Onsager's lower bound for Gd³²⁺

Gd³²⁺ (germanium-like gadolinium) has 32 electrons and a fixed nucleus, with H = Σᵢ(−½∇ᵢ² − 64/rᵢ) + W (continuum, nonrelativistic, atomic units), where W sums 1/rᵢⱼ over 496 pairs. Bound its lowest energy E by replacing W with a one-electron potential.

Bounds are rounded outwards (lower ones down, upper ones up). Gaps and percentages come from the printed numbers.

The Hartree–Fock determinant [Ar] 3d¹⁰ 4s² 4p² ³P gives E ≤ −10267. Its repulsion, 2262, is a spherical Hartree energy of 2455 less X = 193 for exchange and self-interaction. Dropping W leaves hydrogenic shells with 2, 8, 18 and 4 electrons, so E ≥ −64²(2/2 + 8/8 + 18/18 + 4/32) = −12800.

Smear each electron into a unit cloud ∝ exp(−|x − xᵢ|²/s²). By Newton's theorem two clouds repel by at most 1/rᵢⱼ, and the 32 clouds minus any screening charge σ have positive Coulomb energy, a square that we drop. If σ is a sum of Gaussians with charges q and radii a,

W ≥ Σᵢu(rᵢ) − D,  u(r) = Σq erf(r/√(a² + s²))/r − 1/(√(2π)s),  D = ΣΣqq′/√(π(a² + a′²)).

The electrons are now independent, so E is at least the sum of the 32 lowest levels of −½∇² − 64/r + u, less D. One Gaussian, with q = 28.6, a = 0.15 and s = 0.051, makes u = 28.6 erf(r/√0.025101)/r − 1/(0.051√(2π)) and D = 28.6²/(0.15√(2π)) ≤ 2175.46. Sturm counts bound the levels from below, per electron: 1s² −1854.08, 2s² −340.12, 2p⁶ −333.88, 3s² −112.58, 3p⁶ −106.99, 3d¹⁰ −93.82, 4s² −59.96, 4p² −57.67, so E ≥ −8432.24 − 2175.46 ≥ −10608.

Mean radii run from 0.024 to 0.52, so let each electron take, at each r, the allowed s that makes u largest. Each row refits the parameters (the first four rows start from the later ones), and its gap is measured from −10267.

Gaussians in σ | total charge | allowed widths | E ≥ | gap | gap/X | seconds
1 | 28.6 | 0.051 | −10608 | 341 | 1.77 | 0.5
4 | 32.05 | 0.046 | −10559 | 292 | 1.51 | 0.5
4 | 32.1 | 0.029, 0.075 | −10486 | 219 | 1.13 | 0.5
4 | 32 | 0.025, 0.05, 0.099 | −10470 | 203 | 1.05 | 0.6
1 | 27.9 | all | −10543 | 276 | 1.43 | 0.3
2 | 30.7 | all | −10455 | 188 | 0.974 | 0.4
3 | 31.4 | all | −10449 | 182 | 0.943 | 1
4 | 31.9 | all | −10447 | 180 | 0.933 | 2

Of the first row's gap, more Gaussians alone remove 14%, free widths alone 19%, and both 47%.

With the single width 0.046, (q, a) = (0.95, 0.048), (6, 0.07), (18.2, 0.18), (6.9, 0.39) gives D ≤ 2280.65 and, per electron, the lower bounds 1s² −1833.59, 2s² −334.42, 2p⁶ −325.22, 3s² −109.89, 3p⁶ −104.46, 3d¹⁰ −92.54, 4s² −55.71, 4p² −53.40, so E ≥ −8277.50 − 2280.65 ≥ −10559.

The last row's (q, a) = (1.7, 0.023), (5.9, 0.066), (17, 0.18), (7.3, 0.4) gives D ≤ 2360.25 (the unrounded sum of self-energies near 50.1, 210, 641, 53.1 and cross terms near 162, 180, 35.0, 590, 120, 319). At a few radii, with one term for each Gaussian and the smeared electron's self-energy last, adding the terms as rounded:

r | best s | u(r) | screened charge 64 − ru
0.01 | 0.016 | 66 + 97 + 106 + 21 − 25 = 265 | 61.4
0.02 | 0.018 | 57 + 95 + 106 + 21 − 22 = 257 | 58.9
0.05 | 0.027 | 32.4 + 80.1 + 102.8 + 20.4 − 14.8 = 220.9 | 53.0
0.1 | 0.042 | 16.9 + 54.8 + 94.5 + 20.1 − 9.5 = 176.8 | 46.3
0.2 | 0.071 | 8.5 + 29.4 + 72.8 + 18.8 − 5.6 = 123.9 | 39.2
0.5 | 0.19 | 3.40 + 11.79 + 33.77 + 12.99 − 2.10 = 59.85 | 34.1
1 | 0.43 | 1.70 + 5.89 + 16.96 + 7.18 − 0.93 = 30.80 | 33.2

Its lowest levels, beside those of the bare nucleus:

subshell | electrons | −64²/2n² | level ≥ | running sum
1s | 2 | −2048 | −1797.48 | −3594.96
2s | 2 | −512 | −328.76 | −4252.48
2p | 6 | −512 | −316.57 | −6151.90
3s | 2 | −228 | −107.28 | −6366.46
3p | 6 | −228 | −101.73 | −6976.84
3d | 10 | −228 | −91.28 | −7889.64
4s | 2 | −128 | −50.41 | −7990.46
4p | 2 | −128 | −48.04 | −8086.54

So E ≥ −8086.54 − 2360.25 ≥ −10447, and the gap of 180 is 1.8% of the upper bound's size and 8.0% of the repulsion. Deleting each Gaussian in turn, without refitting, costs 48, 240, 695 and 55.

Evaluating each step in the determinant splits the gap (uncertified):

source | first row | last row
smearing | 166.0 | 79.7
square: clouds about their spherical mean | 124.3 | 98.4
square: that mean minus σ | 43.4 | 0.2
the rest: orbital relaxation, mesh and rounding | 7.3 | 1.7

The hole energy, u minus the potential of σ, stands in for exchange. Per electron:

orbital | ⟨r⟩ | s there | exchange | hole energy | ratio
1s | 0.024 | 0.019 | −22.3 | −33.8 | 1.5
2s | 0.10 | 0.042 | −8.92 | −15.6 | 1.7
2p | 0.085 | 0.038 | −8.82 | −17.3 | 2.0
3s | 0.26 | 0.090 | −4.27 | −7.67 | 1.8
3p | 0.25 | 0.087 | −4.10 | −8.08 | 2.0
3d | 0.22 | 0.077 | −3.88 | −8.52 | 2.2
4s | 0.52 | 0.20 | −1.49 | −3.61 | 2.4
4p | 0.52 | 0.20 | −1.55 | −3.68 | 2.4

Summed over the determinant's electrons, hole energies overshoot exchange by 23, 64, 77 and 8.5 in shells n = 1, 2, 3 and 4. The gap is 3.9 times the 4p orbital's binding energy, 46.7, far too coarse for ionization energies.